A Schur complement for Rydberg atoms with blockade on a pentagonal bipyramid

The bonds ⟨ij⟩ are 1–2, 1–5, 1–6, 1–7, 2–3, 2–6, 2–7, 3–4, 3–6, 3–7, 4–5, 4–6, 4–7, 5–6, 5–7. Each atom is 0 or 1 (excited, at energy δ), and bonded atoms are never both excited. Each allowed flip has amplitude −g. Enclose the lowest eigenvalue E₀ for
  (a) g = 1; δ = −6
  (b) g = 1; δ = −3
  (c) g = 1; δ = 2

Bounds, including intermediate ones, are rounded outwards (lower ones down, upper ones up). Percentages come from the rounded numbers as printed.

(a) No off-diagonal element is positive, so by Perron–Frobenius some ground state is nonnegative and has every symmetry. Up to the site permutations (1 2 3 4 5), (6 7) and (1 2)(3 5), the amplitudes (with their weights) are ψ₁ on 0000000 (1), ψ₂ on 1000000 (5), ψ₃ on 0000010 (2), ψ₄ on 1010000 (5), ψ₅ on 0000011 (1). The weight w counts the configurations that share an amplitude. H is symmetric for the squared norm Σ wψ², and ⟨H⟩ = Σ wψ(Hψ)/Σ wψ². On the amplitudes, H acts as
  (Hψ)₁ = −5ψ₂ − 2ψ₃
  (Hψ)₂ = −ψ₁ − 6ψ₂ − 2ψ₄
  (Hψ)₃ = −ψ₁ − 6ψ₃ − ψ₅
  (Hψ)₄ = −2ψ₂ − 12ψ₄
  (Hψ)₅ = −2ψ₃ − 12ψ₅

Single out ψ₄, which has the lowest diagonal entry. Call its index a, and write Hₐₖ for the coefficient of ψₖ in (Hψ)ₐ. The block Q of the other amplitudes has no positive off-diagonal element. So for any positive vector u, it exceeds the diagonal matrix of the ratios dₖ = (Qu)ₖ/uₖ by a sum of squares. Eliminating those amplitudes then proves H ≥ E, if E is below every dₖ and Σₖ HₐₖHₖₐ/(dₖ − E) ≤ Hₐₐ − E. With u = (5, 11, 2, 7) the ratios are −59/5, −71/11, −12, −88/7, and E = −12.65 passes:
  4/(−71/11 + 12.65) ≤ 0.6457 ≤ −12 + 12.65 = 0.65.

For an upper bound, ψ = (3, 7, 1, 22, 3) has Hψ = (−37, −89, −12, −278, −38) and ⟨H⟩ = (−111 − 3115 − 24 − 30580 − 114)/(9 + 245 + 2 + 2420 + 9) ≤ −12.6420. Second-order perturbation theory, Hₐₐ − Σₖ HₐₖHₖₐ/(Hₖₖ − Hₐₐ), gives −12 − 2/3 ≈ −12.667, provably too low.

Hence −12.65 ≤ E₀ ≤ −12.6420, a gap of 1.2% of the trial energy's depth below the best unsymmetrized configuration (at −12). Numerically (uncertified) E₀ ≈ −12.64224, so the lower bound has 97% of the slack.

(b) Now
  (Hψ)₁ = −5ψ₂ − 2ψ₃
  (Hψ)₂ = −ψ₁ − 3ψ₂ − 2ψ₄
  (Hψ)₃ = −ψ₁ − 3ψ₃ − ψ₅
  (Hψ)₄ = −2ψ₂ − 6ψ₄
  (Hψ)₅ = −2ψ₃ − 6ψ₅

Single out ψ₄. With u = (13, 16, 6, 11) the ratios are −92/13, −61/16, −7, −78/11, and E = −7.19 passes:
  4/(−61/16 + 7.19) ≤ 1.1844 ≤ −6 + 7.19 = 1.19.

For an upper bound, ψ = (7, 9, 3, 15, 5) has Hψ = (−51, −64, −21, −108, −36) and ⟨H⟩ = (−357 − 2880 − 126 − 8100 − 180)/(49 + 405 + 18 + 1125 + 25) ≤ −7.1781. Second-order perturbation theory gives −6 − 4/3 ≈ −7.333, provably too low.

Hence −7.19 ≤ E₀ ≤ −7.1781, a gap of 1.0% of the trial energy's depth below the best unsymmetrized configuration (at −6). Numerically E₀ ≈ −7.1786, so the lower bound has 96% of the slack.

(c) Now
  (Hψ)₁ = −5ψ₂ − 2ψ₃
  (Hψ)₂ = −ψ₁ + 2ψ₂ − 2ψ₄
  (Hψ)₃ = −ψ₁ + 2ψ₃ − ψ₅
  (Hψ)₄ = −2ψ₂ + 4ψ₄
  (Hψ)₅ = −2ψ₃ + 4ψ₅

Single out ψ₁. With u = (1, …, 1) the ratios are 0, 1, 2, 2, and E = −2.63 passes:
  5/(0 + 2.63) + 2/(1 + 2.63) ≤ 2.4522 ≤ 2.63.

With u = (3, 3, 1, 1) the ratios are 4/3, 5/3, −2, −2, and E = −2.03 passes:
  5/(4/3 + 2.03) + 2/(5/3 + 2.03) ≤ 2.0277 ≤ 2.03.

For an upper bound, ψ = (21, 6, 6, 2, 2) has Hψ = (−42, −13, −11, −4, −4) and ⟨H⟩ = (−882 − 390 − 132 − 40 − 8)/(441 + 180 + 72 + 20 + 4) = −484/239 ≤ −2.0251. Second-order perturbation theory gives −5/2 − 1 = −3.5, provably too low.

Hence −2.03 ≤ E₀ ≤ −2.0251, a gap of 0.24% of the trial energy's depth below the best unsymmetrized configuration (at 0). Numerically E₀ ≈ −2.02753, so the lower bound has 50% of the slack.